Bound states of a network with two attractive vertices and one lead

The wires are AC, BC, DE, GH, GI of length 1; AB, BD, CE, DG, EF, EI of length 2. A half-infinite lead starts at A. A continuous ψ has the energy ∫ψ′² + Σαψ(vertex)², with α = −3 at I; α = −2 at D; α = 0 at B, C and G; α = 2 at A, E, F and H. Count the levels λ = −κ² below the continuum, and bound them.

Bounds on λ and κ are rounded outwards (lower ones down, upper ones up), and for the supersolution κ coth κℓ is rounded down and κ/sinh κℓ up. Percentages and factors come from the printed bounds, and are rounded up.

For given vertex values, named after the vertices, the least energy is approached with ψ linear on the wires and nearly constant on the leads:

7A²/2 + 2B² + 5C²/2 + 9E²/2 + 5F²/2 + 5G²/2 + 3H² − 3I²/2 − AB − 2AC − 2BC − BD − CE − 2DE − DG − EF − EI − 2GH − 2GI
= (5/2)(F − E/5)² + 3(H − G/3)² + (7/2)(A − B/7 − 2C/7)² + (27/14)(B − 16C/27 − 7D/27)² + (83/54)(C − 16D/83 − 27E/83)² − (31/166)(D + 182E/31 + 83G/31)² + (3309/310)(E + 910G/3309 − 155I/3309)² + (2976/1103)(G − 1427I/4464)² − (12047/6696)I².

With two negative squares, there are exactly two negative levels.

Cutting every wire at its midpoint lowers all levels, and forcing ψ = 0 at a vertex's neighbours raises the lowest. Either way, each attractive vertex is left at the centre of a star, whose κ solves one equation.

vertex | cut star | pinned star
D | κ[tanh(κ/2) + 2 tanh(κ)] = 2, κ ≤ 1.005 | unbound: Σ1/ℓ = 2 ≥ 2
I | κ[tanh(κ/2) + tanh(κ)] = 3, κ ≤ 1.803 | κ[coth(κ) + coth(2κ)] = 3, κ ≥ 1.4

So −3.26 ≤ λ₁ ≤ −1.96.

For given vertex values, the least energy plus κ²∫ψ² is a quadratic form. Its matrix Q has the diagonal α + κ×(leads) + Σκ coth κℓ and the off-diagonals −κ/sinh κℓ. At κ = 1.48, (κ coth κℓ, κ/sinh κℓ) is (1.641, 0.711) for ℓ = 1; (1.487, 0.154) for ℓ = 2. Rounded down and applied to (1, 1, 1, 1, 1, 1, 4, 1, 24), Q gives

A: 6.608×1 − 0.154×1 − 0.711×1 = 5.743
B: 4.615×1 − 0.154×(1 + 1) − 0.711×1 = 3.596
C: 4.769×1 − 0.711×(1 + 1) − 0.154×1 = 3.193
D: 2.615×1 − 0.154×(1 + 4) − 0.711×1 = 1.134
E: 8.102×1 − 0.154×(1 + 1 + 24) − 0.711×1 = 3.387
F: 3.487×1 − 0.154×1 = 3.333
G: 4.769×4 − 0.154×1 − 0.711×(1 + 24) = 1.147
H: 3.641×1 − 0.711×4 = 0.797
I: 0.128×24 − 0.154×1 − 0.711×4 = 0.074

Such a positive vector with no negative row (a supersolution) makes Q positive semidefinite, so λ₁ ≥ −2.1904. In general Q has one negative pivot for each level below −κ². Take the pivots from A to I.

At κ = 1.471 they are 6.59, 4.59, 4.56, 2.59, 7.87, 3.48, 4.74, 3.53, 7.6×10⁻⁵, and at 1.47 the negative one is I's −0.0018, so −2.1639 ≤ λ₁ ≤ −2.1609.
At κ = 0.468 they are 4.18, 2.30, 2.07, 0.247, 0.796, 2.40, −2.29, 3.48, 0.028, and at 0.467 the negative ones are G's −2.6 and I's −0.054, so −0.21903 ≤ λ₂ ≤ −0.21808.

Against those upper bounds, κ² of the deepest cut stars overstates the binding energies by at most 51% and a factor of 4.7, and the supersolution, with κ set just above the numerical ground state's, overstates the first by at most 1.4%.